Closed-form bounds for a benzenoid C₃₀H₁₈ hydrocarbon of seven rings in the Hubbard model

The molecule is C₃₀H₁₈, with the SMILES c1ccc2c(c1)ccc1c3ccccc3c3c(ccc4ccc5ccccc5c43)c21. Its 30 carbons, numbered in that order, have one π orbital each, and the 36 bonds are 1–2–3–4–5–6, 7–8–…–29, 1–6, 4–30, 5–7, 9–30, 10–15, 16–29, 17–30, 20–29 and 23–28. The Hamiltonian is H = −t Σ hᵢⱼ + U Σ nᵢ↑nᵢ↓, where hᵢⱼ = Σσ (c†ᵢσ cⱼσ + h.c.) hops along a bond. Here t = 1 and U = 8, so energies are in units of t.

We bracket E₀, the lowest energy of this finite lattice model with 30 π electrons, from the bond graph and its spectrum. Working figures are rounded, while bounds come from interval arithmetic.

Bounds are rounded outwards (lower ones down, upper ones up), and working figures to the nearest. Gaps and percentages come from the printed bounds, and a percentage after “at least” is rounded down.

The graph is bipartite, with the 15 atoms 1, 3, 5, 8, 10, 12, 14, 16, 18, 20, 22, 24, 26, 28 and 30 on one sublattice and 15 on the other, so by Lieb's theorem the ground state has spin 0. Its adjacency matrix A has no zero eigenvalues, and the eigenvalues are ±x, where y = x² solves y¹⁵ − 36y¹⁴ + 576y¹³ − … − 1296 = 0. So x = 2.62036, 2.37764, 2.16536, 1.95330, 1.71417, 1.60001, 1.41421, 1.31651, 1.23230, 1.17120, 1, 0.83791, 0.72049, 0.62780 and 0.48909. Dropping the repulsion gives E₀ ≥ −2Σx ≥ −42.481.

At half filling the repulsion equals 4Σ(nᵢ − 1)². Shared equally among each atom's bonds, it leaves 36 dimers, whose lowest states are singlets at w/2 − √(w²/4 + 4), with w the mean of 8/degree over the two ends.

degrees | bonds | w | energy ≥
2 and 2 | 12 | 4 | −0.8285
2 and 3 | 12 | 10/3 | −0.9368
3 and 3 | 12 | 8/3 | −1.0704

These add up to −34.0284. Give each atom all of its repulsion and half of each hop. Its d neighbours act as one orbital with hopping √d/2, so that star's lowest energy is 2 − √(4 + d). With 18 of degree 2 and 12 of degree 3, E₀ ≥ −18×0.4495 − 12×0.6458 = −15.8406.

Langer and Mattis's bound splits H − 60 by spin, into two copies of Tσ + 2Σsᵢ(nᵢσ − ½), where Tσ is one spin's hopping and sᵢ = 2nᵢ,−σ − 1 = ±1 is conserved. With s the diagonal matrix of those signs, each is at least −½tr√(A² + 4 − 2(As + sA)). Changing sign on one sublattice reverses only the last term, so by concavity it can be dropped:
E₀ ≥ 60 − tr√(A² + 4) ≈ 60 − 2(3.2964 + 3.1070 + 2.9477 + 2.7956 + 2.6341 + 2.5613 + 2.4495 + 2.3944 + 2.3492 + 2.3177 + 2.2361 + 2.1684 + 2.1258 + 2.0962 + 2.0589) = −15.0766, and the certified bound is E₀ ≥ −15.077.

For upper bounds, let the two spins fill the negative levels of −A with opposite staggered potentials ±Δ. At Δ = 3.7, with ω = √(x² + Δ²), each eigenvalue ±x contributes −x²/ω to the hopping energy and Δ/ω to the total staggered moment.

x | eigenvalues | ω | x²/ω | Δ/ω
2.62036 | 2 | 4.53390 | 1.51443 | 0.81607
2.37764 | 2 | 4.39809 | 1.28537 | 0.84127
2.16536 | 2 | 4.28705 | 1.09371 | 0.86306
1.95330 | 2 | 4.18394 | 0.91191 | 0.88433
1.71417 | 2 | 4.07779 | 0.72058 | 0.90735
1.60001 | 2 | 4.03113 | 0.63507 | 0.91786
1.41421 | 2 | 3.96106 | 0.50491 | 0.93409
1.31651 | 2 | 3.92724 | 0.44133 | 0.94214
1.23230 | 2 | 3.89982 | 0.38939 | 0.94876
1.17120 | 2 | 3.88094 | 0.35345 | 0.95338
1.00000 | 2 | 3.83275 | 0.26091 | 0.96536
0.83791 | 2 | 3.79369 | 0.18507 | 0.97530
0.72049 | 2 | 3.76950 | 0.13771 | 0.98156
0.62780 | 2 | 3.75288 | 0.10502 | 0.98591
0.48909 | 2 | 3.73219 | 0.06409 | 0.99138

The hopping energy is −17.20590, and the moment per atom is m = 0.927188. Each atom's double occupancy is (1 − mᵢ²)/4, and uneven moments only lower the total, so this spin-density wave's repulsion is at most 60(1 − m²) ≈ 8.41934, and E₀ ≤ −8.786. A self-consistent unrestricted determinant reaches −8.797, with |n↑ − n↓| = 0.94 (1, 2, 3, 6, 7, 8, 11, 12, 13, 14, 18, 19, 21, 22, 24, 25, 26, 27) and 0.91 (4, 5, 9, 10, 15, 16, 17, 20, 23, 28, 29, 30) on the atoms in brackets.

A product of singlets puts the six-electron ground state on the hexagons {1, 2, 3, 4, 5, 6}, {10, 11, 12, 13, 14, 15}, {16, 17, 18, 19, 20, 29} and {23, 24, 25, 26, 27, 28} (at most −2.0481 each) and the two-electron one on 7–8, 9–30 and 21–22 (4 − √20 = −0.4721 each). The other nine bonds average to zero, so E₀ ≤ −9.608.

With the product of singlets, −15.077 ≤ E₀ ≤ −9.608, a gap of 57% of that state's binding energy from separate atoms. A matrix-product state of bond dimension 200 reaches −11.279, so at least 30% of that gap is on the upper side. The ground state is also a trial state at any other U′, with energy E₀ + (U′ − 8)D, where D = Σ⟨nᵢ↑nᵢ↓⟩. Langer and Mattis's bound is −23.186 at U′ = 4 and −7.457 at U′ = 18.5, so (−7.457 + 11.279)/10.5 ≤ D ≤ (−11.279 + 23.186)/4. The mean double occupancy D/30 therefore lies between 0.012 and 0.100.